Weighted clusters for the SU(4) Heisenberg model on the stacked kagome lattice, J = (0.6, 1)

SU(4) spins, each with four colours, sit on the infinite stacked kagome lattice (identical layers directly above each other). Its 3D cell has three sites (A1 to A3), and A2(0,1,0) is A2 shifted by (0,1,0) cells. Each cell's nine bonds form two symmetry classes:
class 1, J₁ = 0.6: A1–A2, A1–A2(0,1,0), A1–A3, A1–A3(−1,1,0), A2–A3, A2–A3(−1,0,0) (in a layer, making sheets)
class 2, J₂ = 1: A1–A1(0,0,1), A2–A2(0,0,1), A3–A3(0,0,1) (between layers, making chains)
H = Σ J Pᵢⱼ counts each bond once. Pᵢⱼ swaps two sites' colours. Bound the ground-state energy per site, e.

Bounds are rounded outwards (lower ones down, upper ones up), and a tiny safety margin can shift even round values. Unless stated otherwise, gaps and percentages come from the printed numbers.

Let p₁, p₂ be the means of ⟨P⟩ over each class. Then e = 1.2 p₁ + p₂. The contents of Young diagrams with at most four rows show p₂ ≥ −1 on a bond and 4p₁ + 2p₂ ≥ −3 on a six-arm star (A1, A2, A3, A1(0,0,1), A1(0,0,−1), A2(0,1,0), A3(−1,1,0)). Multiplying by 0.4 and 0.3 and summing gives e ≥ −1.3000.

Any state bounds e from above. These repeat a unit along the given cell vectors, perhaps with commuting or disjoint gates on top, so that interval arithmetic can evaluate them on the infinite lattice.
optimized unit | repeated by | e ≤
six unentangled spins | (1,0,0) (0,1,0) (0,0,2) | 10⁻⁶
three 8-site clusters | (1,0,2) (1,0,−2) (1,−2,0) | −0.5326
three 8-site clusters joined by ten 2-site gates | (1,0,2) (1,0,−2) (1,−2,0) | −0.5699

For Anderson's cluster bound, spread one cell's total couplings, 3.6 for p₁ and 3 for p₂, over the matching terms in a cluster, to make an operator W. Averaged over its symmetry copies, ⟨W⟩ = 3e in the ground state, so e ≥ λ/3 for its lowest eigenvalue λ. The weights can be tuned, and other terms added with weights that cancel over equivalent places, since neither changes that average. These are five of 30 clusters tried with tuned weights, each the best trade-off of bound and simplicity in its size range, except IV, picked as a weaker contrast:
I, a square with one of its 14 neighbours: A1, A2, A2(0,0,1), A1(0,0,1), A3
II, A1 with its six neighbours: A1, A1(0,0,1), A1(0,0,−1), A2, A3, A2(0,1,0), A3(−1,1,0)
III, A1 with its six neighbours and one further site: A1, A2, A3, A2(0,1,0), A3(−1,1,0), A1(0,0,1), A1(0,0,−1), A2(−1,1,0)
IV, a square with four of its 14 neighbours: A1, A2, A2(0,0,1), A1(0,0,1), A1(0,0,−1), A2(0,0,−1), A1(0,0,2), A2(0,0,2)
V, A1 with its six neighbours and three further sites: A1, A2, A3, A2(0,1,0), A3(−1,1,0), A1(0,0,1), A1(0,0,−1), A2(−1,1,0), A2(0,0,1), A2(0,0,−1)

The table has certified lower bounds on e, with the number of free weights in brackets. The gap is from a row's best bound to the best trial state's energy, relative to 1.1199, that state's depth below the infinite-temperature energy 0.55.
cluster | sites | bonds by class | equal weights | tuned weights | added pair terms | added three-site terms | gap | seconds
I | 5 | 4+2 | −1.6406 | −1.5711 (2) | −1.4673 (3) | −1.4673 (6) | 80% | 0.1
II | 7 | 6+2 | −1.5001 | −1.2455 (1) | none free | none free | 60% | 0.3
III | 8 | 7+2 | −1.5726 | −1.2455 (6) | −1.2445 (13) | −1.2425 (32) | 60% | 1
IV | 8 | 4+6 | −1.8344 | −1.7187 (2) | −1.7187 (3) | −1.7181 (7) | 103% | 0.6
V | 10 | 9+4 | −1.4145 | −1.1735 (8) | −1.1317 (19) | not run | 50% | 8
On V, tuned weights close 29% of the gap from −1.4145 and added pair terms 4.9%. The 7 sites of II beat the 8 of IV by 0.4726.

Number the sites of V from 1 to 10. Each row's terms share its weight evenly.
for | terms | equal weight | mean in a ground state of that W | tuned weight
p₁ | 1–2 | 0.4 | 0.133 | 1.035
p₁ | 1–3 | 0.4 | −0.020 | 0.641
p₁ | 1–4 | 0.4 | −0.610 | 0.574
p₁ | 1–5 | 0.4 | −0.296 | 0.574
p₁ | 2–3 | 0.4 | −0.987 | 0.142
p₁ | 4–5 | 0.4 | −0.939 | 0.044
p₁ | 5–8 | 0.4 | −0.845 | 0
p₁ | 6–9, 7–10 | 0.8 | −0.317 | 0.59
p₂ | 1–6, 1–7 | 1.5 | −0.797 | 2.457
p₂ | 2–9, 2–10 | 1.5 | −0.912 | 0.543
Equal weights let p₁ be −0.987 on 2–3 but 0.133 on the equivalent 1–2. Tuning gives these two terms the weights 0.14 and 1.0, and both means become −0.297 in a mixture of the tuned W's lowest states. For the Young diagrams [3,3,2,2], [4,2,2,2], [4,3,2,1], [5,2,2,1], [3,3,3,1], W's lowest levels are −3.5206, −3.5206, −3.5202, −3.5202, −3.5200, and no other sector goes below the least of them. With these rounded weights, interval Cholesky factorization proves W ≥ −3.5207, so e ≥ −1.1736. The table's −1.1735 comes from a separate certificate, with the weights tuned to seven decimals.

That optimum still tells apart operators that the lattice makes equivalent. Added terms equalize the sets (a) and (b) in turn, each the best of up to four tried, using six of the eleven further free weights.
set | added terms | mean just before its turn | weight
(a) | P on 1–9, 1–10 | 0.320 | 0.548
(a) | P on 2–6, 2–7 | 0.148 | −0.181
(a) | P on 3–6, 3–7 | −0.079 | −0.16
(a) | P on 3–9, 3–10 | −0.131 | 0.089
(a) | P on 4–6, 4–7 | −0.123 | −0.148
(a) | P on 5–6, 5–7 | −0.123 | −0.148
(b) | P on 6–7 | −0.737 | −0.085
(b) | P on 9–10 | −0.602 | 0.085
The ten earlier weights are now 0.946, 0.769, 0.708, 0.708, 0.081, 0.018, 0, 0.37, 2.694, 0.306. With this rounding, W ≥ −3.3961, so e ≥ −1.1321, a gain of 0.0415. With unrounded weights, the two steps bring 97% and 3% of the gain. The table's −1.1317 comes from a separate certificate, with all 19 free weights tuned to seven decimals.

The best lower bound is the table's entry for V with added pair terms, whose certificate isn't printed. So −1.1317 ≤ e ≤ −0.5699, which is 0.5699 to 1.1317 below the unentangled state's 0.
uncertified mean | optimum of cluster V | best trial state | difference × coefficient in e
p₁ | −0.3140 | 0.0654 | 0.4553
p₂ | −0.7549 | −0.6484 | 0.1065
The last column adds up to 0.5618, which is cluster V's gap.

Retuning cluster II, without added terms, at other values of J₁ gives these bounds, beside its uncertified means:
J₁ | e ≥ | p₁ | p₂
0 | −1.0001 | 0.12 | −1.00
0.2 | −1.0669 | −0.18 | −0.99
0.4 | −1.1461 | −0.22 | −0.97
0.8 | −1.3647 | −0.32 | −0.85
1 | −1.5001 | −0.49 | −0.52
1.4 | −2.0494 | −0.70 | −0.08
Used as a trial state at another J₁, the original ground state has energy e + (2p₁)(J₁ − 0.6), which can't be below that row's bound. Since e ≤ −0.5699, J₁ = 1.4 gives p₁ ≥ (−2.0494 + 0.5699)/1.6 ≥ −0.925 and J₁ = 0 gives p₁ ≤ (−1.0001 + 0.5699)/(−1.2) ≤ 0.359.